Classical Heisenberg spins on the sawtooth chain, with J₁, J₂, J₃ and J₄

The infinite sawtooth chain has sites (0,0) of type A and (1,1) of type B, repeated with period (2,0), with metric R² = x² + y². Each site has a classical unit vector S in three dimensions, and H = Σ J Sᵢ·Sⱼ, counting each pair once, with couplings labelled by symmetry class.

class | R² | example | pairs per site
1 | 2 | (0,0) to (1,1), A–B | 1
2 | 4 | (0,0) to (2,0), A–A | 1/2
3 | 10 | (0,0) to (3,1), A–B | 1
4 | 16 | (0,0) to (4,0), A–A | 1/2

Bound the ground-state energy per site, E₀, for (J₁, J₂, J₃, J₄) = (−20, −3, 4, 2), (6, 1, 1, 1), (10, −10, 2, 7) and (3, 1, −1, −1).

Decimal bounds are rounded outwards (lower ones down, upper ones up). Gaps come from the printed bounds.

The Luttinger–Tisza method relaxes |S| = 1 on every site to ⟨|S|²⟩ = 1 on average. The energy is then a quadratic form in Fourier modes, so E₀ ≥ min λ(k), where λ is the lowest eigenvalue of Λ = ½ Σ J e^(ik·r), summed over the separations r from one sublattice to another. Here k·r = ux, and the sublattices are those of (0,0) and (1,1). The nonzero upper entries are
Λ₁₁ = J₂ cos 2u + J₄ cos 4u
Λ₁₂ = J₁ cos u + J₃ cos 3u

Symmetric points of the zone, with some exact eigenvalues, are:
k₁ = 0°
k₂ = 90°: 0, J₄ − J₂

For (−20, −3, 4, 2), in terms of each class's mean C = ⟨Sᵢ·Sⱼ⟩, the energy per site is E = −20C₁ − (3/2)C₂ + 4C₃ + C₄ ≥ −53/2. A squared sum of the spins a, b, c, … of a cluster is never negative, and averaging it over the cluster's symmetry images constrains these means. Brackets give the classes of its pairs. Elaborate squares can do better than simple ones, but are listed only where they match the best bound from λ.
On the straight row a (−2,0), b (0,0), c (2,0) [ab, bc in class 2; ac in 4], L₁ = ⟨|a − b + c|²⟩ = 3 − 4C₂ + 2C₄ ≥ 0.
On the triangle a (−2,0), b (0,0), c (1,1) [bc in 1; ab in 2; ac in 3], L₂ = ⟨|a − b + c|²⟩ = 3 − 2C₁ − 2C₂ + 2C₃ ≥ 0.
On (0,0), (2,0), (1,1) [ac, bc in 1; ab in 2], ⟨|a + b − 2c|²⟩ = 6 − 8C₁ + 2C₂, so L₃ = 3 − 4C₁ + C₂ ≥ 0.
On (0,0), (4,0), (1,1) [ac in 1; bc in 3; ab in 4], ⟨|2a + b − c|²⟩ = 6 − 4C₁ − 2C₃ + 4C₄, so L₄ = 3 − 2C₁ − C₃ + 2C₄ ≥ 0. So E + 58/3 = (5/18)L₁ + (19/9)L₂ + (23/6)L₃ + (2/9)L₄ ≥ 0.
In floating point, λ = −16.5078, 0 at the symmetric points. The least found is −18.7446, at k = 34.8°. A grid of N steps along each reciprocal period misses at most B(2π/N)²/8, where B sums bounds on Λ's second derivatives in those phases. With B = 25, the grids N = 8, 64, 8192 (refined only where needed, in interval arithmetic) have the least λ = −18.0407, −18.7380, −18.74455, and so prove E₀ ≥ −20.0, −18.769, −18.7446, in 0.1 s. The eigenvector there would need |S|² = (1.07, 0.93) on the sublattices.
Lyons and Kaplan fix ⟨|S|²⟩ on each type of site, so a shift of Λ’s diagonal that sums to zero costs unit spins nothing. Adding 32/25 on A and −32/25 on B lifts the least λ to −18.6976, at k = 34.8°. With B = 25, the grid N = 8192 has the least λ = −18.697598, and so proves E₀ ≥ −18.6976.
Coplanar spins at azimuth k·r + φ on the site at r (one φ for each sublattice), with k = 34.8°, φ = (0°, 0°), all at polar angle 90° (as whenever none is given), have C = (0.821149, 0.348572, −0.248690, −0.756995) and E ≤ −18.6975. So −18.6976 ≤ E₀ ≤ −18.6975. Relative to the size of the upper bound, the gaps were 42% (bonds), 3.4% (squares), 0.25% (Luttinger–Tisza) and 0.00053% (Lyons–Kaplan, all from the grid and rounding).

For (6, 1, 1, 1), E = 6C₁ + (1/2)C₂ + C₃ + (1/2)C₄ ≥ −8.
On the sites of L₄, ⟨|a + b + 2c|²⟩ = 6 + 4C₁ + 4C₃ + 2C₄, so L₅ = 3 + 2C₁ + 2C₃ + C₄ ≥ 0.
On the sites of L₃, ⟨|a + b + 2c|²⟩ = 6 + 8C₁ + 2C₂, so L₆ = 3 + 4C₁ + C₂ ≥ 0. So E + 6 = (1/2)L₅ + (1/2)L₆ + 3(1 + C₁) ≥ 0.
Here λ = −6.0711, 0 at the symmetric points. The least found is −6.0711, at k₁. That is weaker than the bound so far. The eigenvector at 0° would need |S|² = (0.86, 1.14) on the sublattices.
Adding −1 on A and 1 on B lifts the least λ to −6, at k₁.
Collinear spins with k = 0°, φ = (0°, 180°) have C = (−1, 1, −1, 1) and E = −6. So E₀ = −6. The gaps were 33% (bonds) and 0 (squares).

For (10, −10, 2, 7), E = 10C₁ − 5C₂ + 2C₃ + (7/2)C₄ ≥ −41/2.
On the sites of L₁, ⟨|2b − a − c|²⟩ = 6 − 8C₂ + 2C₄, so L₇ = 3 − 4C₂ + C₄ ≥ 0.
On a (−2,0), b (0,0), c (2,0), d (1,1) [bd, cd in 1; ab, bc in 2; ad in 3; ac in 4], L₈ = ⟨|a − b + 2c + d|²⟩ = 7 + 2C₁ − 6C₂ + 2C₃ + 4C₄ ≥ 0.
On the sites of L₈, ⟨|a − b + c + d|²⟩ = 4 − 4C₂ + 2C₃ + 2C₄, so L₉ = 2 − 2C₂ + C₃ + C₄ ≥ 0. So E + 307/22 = (25/11)L₆ + (13/22)L₇ + (5/11)L₈ + (12/11)L₉ ≥ 0.
Here λ = −13.5934, 0 at the symmetric points. The least found is −14.1491, at k = 23.4°. That is weaker than the bound so far. The eigenvector there would need |S|² = (1.35, 0.65) on the sublattices.
Adding 137/50 on A and −137/50 on B lifts the least λ to −13.6570, at k = 16.3°. With B = 45, the grid N = 8192 has the least λ = −13.65698, and so proves E₀ ≥ −13.6570.
Coplanar spins with k = 16.3°, φ = (0°, 180°) have C = (−0.959805, 0.842452, −0.657375, 0.419452) and E ≤ −13.6569. So −13.6570 ≤ E₀ ≤ −13.6569. The gaps were 50% (bonds), 2.2% (squares) and 0.00073% (Lyons–Kaplan, all from the grid and rounding).

For (3, 1, −1, −1), E = 3C₁ + (1/2)C₂ − C₃ − (1/2)C₄ ≥ −5.
On the sites of L₃, L₁₀ = ⟨|a + b + c|²⟩ = 3 + 4C₁ + 2C₂ ≥ 0.
On the sites of L₈, L₁₁ = ⟨|b + c + 2d − a|²⟩ = 7 + 8C₁ − 4C₃ − 2C₄ ≥ 0. So E + 5/2 = (1/4)L₁₀ + (1/4)L₁₁ ≥ 0.
Here λ = −2, −2 at the symmetric points. The least found is −5/2, at k = 60°.
Coplanar spins with k = 60°, φ = (0°, 180°) have C = (−1/2, −1/2, 1, −1/2) and E = −5/2. So E₀ = −5/2. The gaps were 100% (bonds) and 0 (squares).